Sums of squares for the gap of a 6-state chain with a matrix-product ground state

On an infinite chain with the states |0⟩, |1⟩, |2⟩, |3⟩, |4⟩, |5⟩, Ω has amplitudes ⋯A(s₁)A(s₂)⋯, where
A(0) = [[1,0,0], [0,−1,0], [0,0,−2]]
A(1) = [[0,0,1], [0,0,0], [0,0,0]]
A(2) = [[0,0,0], [3,0,0], [0,−2,0]]
A(3) = [[0,2,0], [0,0,3], [0,0,0]]
A(4) = [[2,0,0], [0,2,0], [0,0,−1]]
A(5) = [[0,0,0], [0,0,0], [1,0,0]]
In H = Σhᵢ, each h projects 2 adjacent sites on the kernel of their density matrix in Ω. Bound the bulk gap Δ.

All bounds are rounded outwards (lower ones down, upper ones up). The percentage width comes from the printed bounds.

The entries of A(s₁)A(s₂) give the 2-site states that occur in Ω:
(1,1): |00⟩ + 2|04⟩ + |15⟩ + 6|32⟩ + 2|40⟩ + 4|44⟩
(1,2): 2|03⟩ − 2|12⟩ − 2|30⟩ + 4|34⟩ + 4|43⟩
(1,3): |01⟩ − 2|10⟩ − |14⟩ + 6|33⟩ + 2|41⟩
(2,1): −3|02⟩ + 3|20⟩ + 6|24⟩ + 3|35⟩ + 6|42⟩
(2,2): |00⟩ − 2|04⟩ + 6|23⟩ − 6|32⟩ − 2|40⟩ + 4|44⟩
(2,3): −3|03⟩ + 3|21⟩ − 6|30⟩ − 3|34⟩ + 6|43⟩
(3,1): −2|05⟩ − 6|22⟩ − |45⟩ + |50⟩ + 2|54⟩
(3,2): 4|02⟩ + 2|20⟩ − 4|24⟩ + 2|42⟩ + 2|53⟩
(3,3): 4|00⟩ + 2|04⟩ − 6|23⟩ + 2|40⟩ + |44⟩ + |51⟩
They span 9 of 36 dimensions. Products of length 2 span all 3×3 matrices and 3 sites have exactly 9 zero-energy states. So on any longer stretch those differ only by their end indices, and Ω is the infinite chain's only one. The range of h, split into the parts P that it does not mix, is the orthogonal complement, spanned by these vectors:
P₁: |11⟩; |13⟩; |25⟩; |31⟩; |52⟩; |55⟩
P₂: |04⟩ − |40⟩; 2|00⟩ − |04⟩ − 2|15⟩ + |23⟩ + |32⟩ − |44⟩ + |51⟩; 2|04⟩ + 2|15⟩ + |23⟩ − |32⟩ + 2|40⟩ − |44⟩ − |51⟩; 2|00⟩ − 2|04⟩ + 4|15⟩ + |32⟩ − 2|40⟩ − |44⟩ + |51⟩; 2|15⟩ + |23⟩ + |40⟩ − |44⟩ + 5|51⟩
P₃: |01⟩ + |14⟩; |10⟩ + |41⟩; |01⟩ + |10⟩ − |14⟩; |01⟩ − |10⟩ − |14⟩ − |33⟩ + |41⟩
P₄: |02⟩ + |24⟩ − |35⟩; |20⟩ + |35⟩ − |42⟩; |20⟩ − |35⟩ − |53⟩; |02⟩ + |35⟩ − 2|53⟩
P₅: |03⟩ + |12⟩ + |21⟩; |03⟩ − |12⟩ − |34⟩; |12⟩ + |30⟩ + |43⟩; |12⟩ − 2|21⟩ − |30⟩
P₆: |05⟩ + |54⟩; |45⟩ + |50⟩; |05⟩ − |45⟩ + |50⟩; |05⟩ − |22⟩ + |45⟩ − |50⟩ − |54⟩

The transfer map E(X) = ΣA(s)XA(s)ᵀ is [[5,4,1], [9,5,9], [1,4,5]] on X₁₁,X₂₂,X₃₃, [[3,6], [−6,0]] on X₁₂,X₂₃ (likewise transposed) and −4 on X₁₃ (likewise transposed). From (x + 4)²(x + 3)(x − 4)(x − 14)(x² − 3x + 36)² = 0 its top eigenvalue is λ = 14, with left eigenvector L = diag(9, 8, 9) and right R = diag(1, 2, 1). The next in modulus is 6.00e^(±0.42πi), so the correlation length is 1.18.

One site has density matrix [[61,0,0,0,4,0], [0,9,0,0,0,0], [0,0,144,0,0,0], [0,0,0,144,0,0], [4,0,0,0,109,0], [0,0,0,0,0,9]]/476. A single mode Σₓe^(ikx)(Oₓ − ⟨O⟩)Ω is orthogonal to Ω, so Δ is at most its energy f/S, where f and S are the Fourier sums over all x of ⟨O₀†HOₓ⟩ and of the connected Cₓ = ⟨O₀†Oₓ⟩. Cₓ and S come from unrounded values. The 9 best distinct bounds from the |s⟩⟨t|, with k the best multiple of π/2 or π/3 for each O:
O | ⟨O⟩ | C₀, C₁, C₂ | f | k | S | Δ ≤
|2⟩⟨0| | 0 | 61/476, 9/833, −90/5831 | 0.092072 − 0.0060588 cos k | π/3 | 0.16426 | 0.543
|2⟩⟨1| | 0 | 9/476, 0, 0 | 0.0146 + 0.00434 cos k | π | 9/476 | 0.543
|2⟩⟨2| | 36/119 | 0.211, −0.0429, −0.0124 | 0.2007 − 0.07031 cos k | π/2 | 0.2340 | 0.858
|2⟩⟨3| | 0 | 36/119, −72/833, 144/5831 | 0.211 + 0.0315 cos k | π | 324/595 | 0.330
|2⟩⟨4| | 0 | 109/476, 18/833, −0.0224 | 0.152 − 0.0130 cos k | π/3 | 0.290 | 0.502
|2⟩⟨5| | 0 | 9/476, 0, −81/23324 | 0.01335 − 0.002171 cos k | π/2 | 0.02687 | 0.497
|4⟩⟨0| | 1/119 | 0.128, 0.0203, −0.00436 | 0.1284 − 0.003981 cos k | 0 | 0.1616 | 0.770
|4⟩⟨1| | 0 | 9/476, −9/3332, 9/11662 | 0.018401 + 0.00037391 cos k | π | 9/340 | 0.682
|4⟩⟨2| | 0 | 36/119, 18/833, −0.0224 | 0.2797 + 0.02685 cos k | π/2 | 0.3514 | 0.796
Optimizing a plane wave of one tensor B that replaces the A's on 1, 2 sites (45, 270 parameters, 0.2 s) gives Δ ≤ 0.171, 0.153 at k = 19π/48.

Lower bounds. Let εₘ be the least nonzero level of m consecutive terms with open ends. Terms more than 1 apart commute, so their products are ≥ 0, and ‖h‖ ≤ 1. Squaring the block and adding its translates, as Knabe did, then gives Δ ≥ (mεₘ − 1)/(m − 1), which no length below makes positive. More flexibly, a semidefinite program makes Σᵢⱼhᵢhⱼ/(m − |i − j|) − γΣhᵢ/m + Y⊗1 − 1⊗Y ≥ 0 on the block, where Y acts on the excited states of m − 1 terms, within each class of strings that they connect. Over all translates Y cancels and only distant products are missing, so H² ≥ γH and Δ ≥ γ.
m | largest matrix | εₘ ≥ | unknowns in Y | γ | seconds
2 | 38 | 0.1150 | 61 | fails (≈ −0.36) | 0.06
3 | 196 | 0.1190 | 2678 | 0.0939 | 7

What mattered at m = 3. Each version of that inequality is limited by a worst block state (uncertified), whose products at distance 0, 1, … add up to about the best γ, in units of its energy. With Y = 0 it has 23.6, 52.8, 23.6% of its energy on successive terms (averaged over degenerate states), whereas Y forces equal shares.
version | % of its energy in the leading parts of h | products by distance | γ
Y = 0 | P₄: 21, P₅: 21, P₁: 16, P₃: 16, the rest: 26 | 1.000, −1.337, 0.062 | none
no products beyond distance 1 | P₂: 46, P₄: 20, P₅: 20, P₃: 5, the rest: 9 | 1.000, −1.136 | none
full | P₄: 23, P₅: 23, P₂: 18, P₁: 13, the rest: 23 | 1.0000, −0.9767, 0.0707 | 0.0939
The best trial state puts 7, 25, 8, 26, 26, 8% of its energy in P₁, P₂, P₃, P₄, P₅, P₆ (averaged over 2 degenerate ones).

So 0.0939 ≤ Δ ≤ 0.153, a width of 39% of the upper bound. A ring of 5 sites has gap 0.132 (uncertified).